Testing nine moments of two boson modes

The a are boson annihilation operators. Does any state have these means?
  (a) ⟨a₁†a₁⟩ = 0.14, ⟨a₂†a₁⟩ = 0.12, ⟨a₂†a₂⟩ = 1.94, ⟨a₂†a₁²⟩ = −0.18, ⟨a₂†²a₁⟩ = 0.42, ⟨a₁†a₁a₂⟩ = −0.12, ⟨a₂†a₁a₂⟩ = −0.18, ⟨a₂†²a₁²⟩ = 0.02, ⟨a₁†a₂†a₁a₂⟩ = 0.08
  (b) ⟨a₁†a₁⟩ = 1.32, ⟨a₂†a₁⟩ = 0.28, ⟨a₂†a₂⟩ = 0.42, ⟨a₂†a₁²⟩ = 0.32, ⟨a₂†²a₁⟩ = 0.08, ⟨a₁†a₁a₂⟩ = 0.02, ⟨a₂†a₁a₂⟩ = 0.04, ⟨a₂†²a₁²⟩ = 0.64, ⟨a₁†a₂†a₁a₂⟩ = 0.02
  (c) ⟨a₁†a₁⟩ = 0.2, ⟨a₂†a₁⟩ = 0.16, ⟨a₂†a₂⟩ = 1.52, ⟨a₂†a₁²⟩ = 0, ⟨a₂†²a₁⟩ = −0.48, ⟨a₁†a₁a₂⟩ = −0.08, ⟨a₂†a₁a₂⟩ = 0.04, ⟨a₂†²a₁²⟩ = 0, ⟨a₁†a₂†a₁a₂⟩ = 0.04
  (d) ⟨a₁†a₁⟩ = 0.2, ⟨a₂†a₁⟩ = −0.16, ⟨a₂†a₂⟩ = 0.2, ⟨a₂†a₁²⟩ = 0, ⟨a₂†²a₁⟩ = 0, ⟨a₁†a₁a₂⟩ = −0.08, ⟨a₂†a₁a₂⟩ = 0.08, ⟨a₂†²a₁²⟩ = 0, ⟨a₁†a₂†a₁a₂⟩ = 0.04

(a) For A = x₁·a₁ + x₂·a₂ + x₃·a₁†a₂ + x₄·a₂†a₁ with real x, every state has ⟨A†A⟩ = xᵀMx ≥ 0. Here Mᵢⱼ is the real part of ⟨Oᵢ†Oⱼ⟩, for the operators O in A. The given means are real, so the adjoint of each operator has the same mean:
  M₁₁ = ⟨a₁†a₁⟩; M₁₂ = ⟨a₂†a₁⟩; M₁₃ = ⟨a₂†a₁²⟩; M₁₄ = ⟨a₁†a₁a₂⟩
  M₂₂ = ⟨a₂†a₂⟩; M₂₃ = ⟨a₂†a₁a₂⟩; M₂₄ = ⟨a₂†²a₁⟩
  M₃₃ = ⟨a₂†a₂⟩ + ⟨a₁†a₂†a₁a₂⟩; M₃₄ = ⟨a₂†²a₁²⟩
  M₄₄ = ⟨a₁†a₁⟩ + ⟨a₁†a₂†a₁a₂⟩
With the given numbers, M = [[0.14, 0.12, −0.18, −0.12], [0.12, 1.94, −0.18, 0.42], [−0.18, −0.18, 2.02, 0.02], [−0.12, 0.42, 0.02, 0.22]]. No principal 2 × 2 minor is negative. Completing squares,
  50xᵀMx = (1/7)(7x₁ + 6x₂ − 9x₃ − 6x₄)² + (1/287)(183x₂ − 47x₃ + 41x₄)² + (3/45797)(392x₂ + 1117x₃)² − (38978/1117)x₂².

The squared forms are independent, so a negative coefficient makes xᵀMx negative for some x, and no state has these means. For example, A = 3a₁ − a₂ + 3a₂†a₁ demands −6⟨a₂†a₁⟩ + 18⟨a₁†a₁⟩ + ⟨a₂†a₂⟩ − 6⟨a₂†²a₁⟩ + 18⟨a₁†a₁a₂⟩ + 9⟨a₁†a₂†a₁a₂⟩ ≥ 0, but −6·0.12 + 18·0.14 + 1.94 − 6·0.42 + 18·(−0.12) + 9·0.08 = −0.22.

(b) With the given numbers, M = [[1.32, 0.28, 0.32, 0.02], [0.28, 0.42, 0.04, 0.08], [0.32, 0.04, 0.44, 0.64], [0.02, 0.08, 0.64, 1.34]]. Completing squares,
  50xᵀMx = (2/11)(8x₁ + x₂ + 11x₃ + 16x₄)² + (1/2475)(−245x₁ + 12x₂ + 225x₄)² + (1/60975)(1355x₁ + 618x₂)² + (98213/6775)x₂².

No square has a negative coefficient, which proves nothing by itself. But the means are those of (2 + a₁† + 2a₂† + a₁†a₂† + 4a₁†² + 2a₂†²)|0⟩, of squared norm 50.

(c) With the given numbers, M = [[0.2, 0.16, 0, −0.08], [0.16, 1.52, 0.04, −0.48], [0, 0.04, 1.56, 0], [−0.08, −0.48, 0, 0.24]]. Completing squares,
  25xᵀMx = (1/39)(x₂ + 39x₃)² + (2/3)(−x₁ − 6x₂ + 3x₄)² + (13/3)x₁² + (545/39)x₂².

The means pass, and are those of (−1 − 2a₁† + a₂† + a₁†a₂† + 3a₂†²)|0⟩, of squared norm 25.

(d) With the given numbers, M = [[0.2, −0.16, 0, −0.08], [−0.16, 0.2, 0.08, 0], [0, 0.08, 0.24, 0], [−0.08, 0, 0, 0.24]]. Completing squares,
  25xᵀMx = (2/3)(x₂ + 3x₃)² + (2/3)(−x₁ + 3x₄)² + (1/39)(13x₁ − 12x₂)² + (25/39)x₂².

The means pass, and are those of (4 + 2a₁† − 2a₂† − a₁†a₂†)|0⟩, of squared norm 25.